Temple's bound with a proved gap for an 11-site piece of the triangular lattice in the Hubbard model

The sites, with one orbital each, lie on a triangular grid:

 1   2   3   4   5
   6   7   8   9  10
        11

The 19 nearest-neighbour bonds are 1–2–3–4–5, 6–7–8–9–10, 1–6, 2–6, 2–7, 3–7, 3–8, 4–8, 4–9, 5–9, 5–10, 7–11 and 8–11. The Hamiltonian is H = −t Σ hᵢⱼ + U Σ nᵢ↑nᵢ↓, where hᵢⱼ = Σσ (c†ᵢσ cⱼσ + h.c.) hops along a bond. Here t = 1 and U = 6, so energies are in units of t.

With four electrons and total spin 0, this finite lattice model has 1,210 multiplets, with energies E₀ ≤ E₁ ≤ …. We bound E₀ from both sides, using only products of the Hamiltonian with vectors.

Bounds are rounded outwards: lower ones (including Temple's ρ) down, and upper ones (the mean energies) up. Differences and percentages come from the printed numbers.

Temple's inequality says that a state with mean energy m and variance σ² gives E₀ ≥ m − σ²/(ρ − m), provided that m < ρ ≤ E₁. It follows from ⟨(H − E₀)(H − ρ)⟩ ≥ 0. A Ritz value for E₁ is an upper bound, so it can't serve as ρ. But the repulsion is positive, so no level Eⱼ falls as U grows, and at U = 0 all are known. The one-electron levels are −3.8211, −2.6634, −1.5101, −0.5509, 0.1061, 0.6543, 0.7697, 1.2939, 1.6476, 2 and 2.0738. Listing their occupations from the lowest up, the free singlets begin:

level | occupations | energy
E₀ | 22 | −12.9690
E₁ | 211 | −11.8157
E₂ | 2101 | −10.8565
E₃ | 202 | −10.6624
E₄ | 121 | −10.6580
E₅ | 21001 | −10.1995

The free E₁ gives ρ = −11.816, but at U = 6 the best trial state has m = −11.5050198, which is above it. So start from E₂ ≥ −10.857 and raise U in steps, with the start and the steps planned from the numerical low spectrum up to the final U. Eⱼ ≥ x means that at most j levels lie below x, so finding i of them in a window under x leaves at most j − i below the window, there and at all larger U. Residuals verify each value to 10⁻⁴ (<0.01 s in all, without the planning).

U | known | eigenvalues found below that | conclusion
2.9 | E₂ ≥ −10.857 | −10.8655 | E₁ ≥ −10.866

So ρ = −10.866 is valid at U = 6. The trial states are Lanczos vectors grown from the free ground singlet, which has Σ⟨nᵢ↑nᵢ↓⟩ = 0.00916 + 0.05717 + 0.02689 + 0.04988 + 0.03971 + 0.03152 + 0.06669 + 0.04205 + 0.07286 + 0.01286 + 0.00296 = 0.41175, and so m ≈ −12.9690 + 6×0.41175. The tridiagonal matrix begins with −10.50, 0.95, 7.87, 0.83, 0.54 on its diagonal and 3.35, 3.92, 8.50, 5.05 beside it. Lehmann's bound is Temple's for the vector of the same Krylov space that makes it highest. Widths are shares of the 1.01 that m gains in all.

Lanczos steps | m ≥ E₀ | σ² | ρ − m | Temple | width | Lehmann | width
0 | −10.498 | 11.2 | −0.368 | no bound | – | no bound | –
1 | −11.405 | 1.05 | 0.539 | −13.36 | 194% | −13.23 | 181%
2 | −11.463 | 0.228 | 0.597 | −11.85 | 38% | −11.78 | 31%
3 | −11.490 | 0.0822 | 0.624 | −11.63 | 14% | −11.580 | 8.9%
4 | −11.499 | 0.0313 | 0.633 | −11.549 | 5.0% | −11.530 | 3.1%
6 | −11.5042 | 0.00543 | 0.6382 | −11.5128 | 0.85% | −11.5091 | 0.49%
8 | −11.50488 | 0.000740 | 0.63888 | −11.5061 | 0.12% | −11.50556 | 0.067%
10 | −11.504989 | 0.000150 | 0.638989 | −11.50523 | 0.024% | −11.50510 | 0.011%
12 | −11.5050129 | 0.000036 | 0.6390129 | −11.505070 | 0.0057% | −11.505038 | 0.0025%
15 | −11.5050198 | 0.0000034 | 0.6390198 | −11.505026 | 0.00061% | −11.505023 | 0.00032%

Taking E₀ ≈ −11.5050198, after two steps the upper bound is off by 0.042 and Temple's by 0.34. The inequality allows the admixed states to sit at ρ, 0.639 above E₀, while their typical excitation energy σ²/(m − E₀) is 0.228/0.042 ≈ 5.4. The numerical E₁ ≈ −10.323 in place of ρ would narrow Temple's last bracket by a factor of 1.85. Temple's last bound is −11.505026, and Lehmann's best gives −11.505023 ≤ E₀ ≤ −11.5050198. This singlet is nondegenerate, with the next at least 0.6390198 higher.